The 1sσ level of ClNa²⁷⁺ at R = 0.12 bohr

An electron in ℝ³ has H = −½Δ − 17/r_A − 11/r_B in atomic units, with A and B fixed 0.12 apart. In ξ = (r_A+r_B)/0.12 and η = (r_B−r_A)/0.12, 1sσ has axial angular momentum m = 0, no node in ξ and no node in η. We enclose the 1sσ eigenvalue E.

Bounds are rounded outwards (lower ones down, upper ones up). Gaps and percentages come from the printed numbers, unless stated otherwise.

At R = 0 the level is the 1s state of charge 28, at −392. At large R, 1sσ becomes A's n = 1 parabolic state with n₁ = 0, n₂ = 0, at −289/2.

With E = −(1250/9)p², 2r_Ar_B(H−E) splits into
X = −∂(ξ²−1)∂ + p²(ξ²−1) − 3.36ξ on ξ > 1 and Y = −∂(1−η²)∂ + p²(1−η²) − 0.72η on |η| < 1.
Let α be X's lowest eigenvalue, and β Y's lowest. Both grow with p, and they cancel at the p of 1sσ. So any p and λ with α ≥ λ ≥ −β prove E ≥ −(1250/9)p², and the reverse inequalities prove the reverse.

For a lower bound take p = 1.33 and λ = −0.99, and put ν = 3.36/2p = 24/19 and x = 2.66(ξ−1). Expand in Laguerre functions, f = e^(−x/2) Σ cₖLₖ(x). X is the diagonal 5.32(k+1/2) − ν(ν−1) − 3.36, plus D†D with D = x d/dx + x/2 − 5/19. D†D is a sum of squares that link neighbouring k. Dropping the squares that reach k ≥ 2 can only lower X + 0.99. It leaves a diagonal tail ≥ 10.5 and this form, exact in the proof and rounded here:
−0.04241c₀² + 5.278c₁² + (0.2632c₀ + c₁)².
Gaussian elimination, here and below on the exact form, gives the pivots 0.0268 (c₀), 3.70 (c₁). Each negative one counts an eigenvalue under λ, and with no negative pivot, α ≥ −0.99.

On series Σ (2l+1)uₗPₗ(η) of Legendre polynomials, Y − 0.99 has the form Σ [(2l+1)(l²+l−1.71)uₗ² + 0.72(l+1)(uₗ−uₗ₊₁)² + 1.7689(l+1)(l+2)(uₗ−uₗ₊₂)²/(2l+3)]. Dropping the squares that reach l ≥ 4 leaves a tail ≥ 18.29 and this symmetric 4×4 band matrix:
l | diagonal | to l+1 | to l+2 | pivot
0 | 0.1893 | −0.72 | −1.179 | 0.189
1 | 5.153 | −1.44 | −2.123 | 2.41
2 | 26.23 | −2.16 | – | 4.33
3 | 76.31 | – | – | 61.9
With no negative pivot, β ≥ 0.99 and E ≥ −(1250/9)(1.33)² ≥ −245.7.

For an upper bound keep every square, but set the coefficients with k ≥ 2 or l ≥ 4 to zero, which can only raise α and β. At p = 1.32, λ = −1 and ν = 14/11, X + 1 gives
−0.06711c₀² + 5.213c₁² + (0.2727c₀ + c₁)² + (−0.7273c₁)²,
which is about −0.13 at (c₀, c₁) = (16, −1), so α < −1. Y − 1 gives Σ [(2l+1)(l²+l−1.72)uₗ² + 0.72(l+1)(uₗ−uₗ₊₁)² + 1.7424(l+1)(l+2)(uₗ−uₗ₊₂)²/(2l+3)], which is about −0.89 at (u₀, u₁, u₂, u₃) = (18, 3, 1, 0). So β < 1 and E < −242.0.

Keeping N Laguerre and L Legendre terms, and tuning p, gives these bounds on E. The spreads are the distances between the two bounds on α, and on β, at the true p.
N | L | α spread | β spread | lower | upper | gap/(−E) | time
0 | 0 | – | – | −543 | none | – | 5 ms
2 | 2 | 0.0009 | 1 | −412 | −237 | 72% | 5 ms
2 | 4 | 0.0009 | 0.007 | −243.50 | −242.83 | 0.28% | 7 ms
3 | 6 | 4×10⁻⁵ | 4×10⁻⁶ | −242.8668 | −242.8631 | 0.0015% | 9 ms
4 | 6 | 3×10⁻⁶ | 4×10⁻⁶ | −242.86448 | −242.86392 | 0.00023% | 7 ms
5 | 8 | 3×10⁻⁷ | 4×10⁻¹⁰ | −242.864023 | −242.863994 | 1.2×10⁻⁵% | 8 ms
6 | 8 | 5×10⁻⁸ | 4×10⁻¹⁰ | −242.8640055 | −242.8640016 | 1.6×10⁻⁶% | 7 ms
The first row, with no squares, solves 2p + 1.68/p − 2.8224/p² = 4.08. With long cuts but one whole group of squares omitted, the bound is −408 without p²(1−η²) (68% too low), −293 without 0.72(1−η) (21% too low) and −247.5 without D†D (1.9% too low).

Uncertified, the eigenfunctions of X and Y for 1sσ have ⟨ξ⟩ = 1.410, ⟨ξ²⟩ = 2.153, ⟨η⟩ = 0.318 and ⟨η²⟩ = 0.415. So ⟨1/r_A⟩ = (50/3)(1.410 + 0.318)/(2.153 − 0.415) = 16.6, ⟨1/r_B⟩ = (50/3)(1.410 − 0.318)/(2.153 − 0.415) = 10.5. Their unrounded values give ⟨−½Δ⟩ = 154 and, by the virial theorem, dE/dR = 740.

Changing B's charge at R = 0.12, cuts that reach a gap of 0.01% before rounding give:
Z_B | p | N | L | E
0 | 1.0 | 1 | 5 | [−144.52, −144.49]
2.75 | 1.1 | 3 | 5 | [−166.80, −166.78]
5.5 | 1.2 | 3 | 5 | [−190.33, −190.31]
8.25 | 1.2 | 3 | 5 | [−215.49, −215.47]
11 | 1.3 | 3 | 5 | [−242.88, −242.86]
13.75 | 1.4 | 3 | 5 | [−273.48, −273.46]
16.5 | 1.5 | 3 | 5 | [−308.75, −308.74]
The lowest m = 0 level is concave in Z_B, with slope −⟨1/r_B⟩, so the chords beside 11 prove 9.95 ≤ ⟨1/r_B⟩ ≤ 11.2.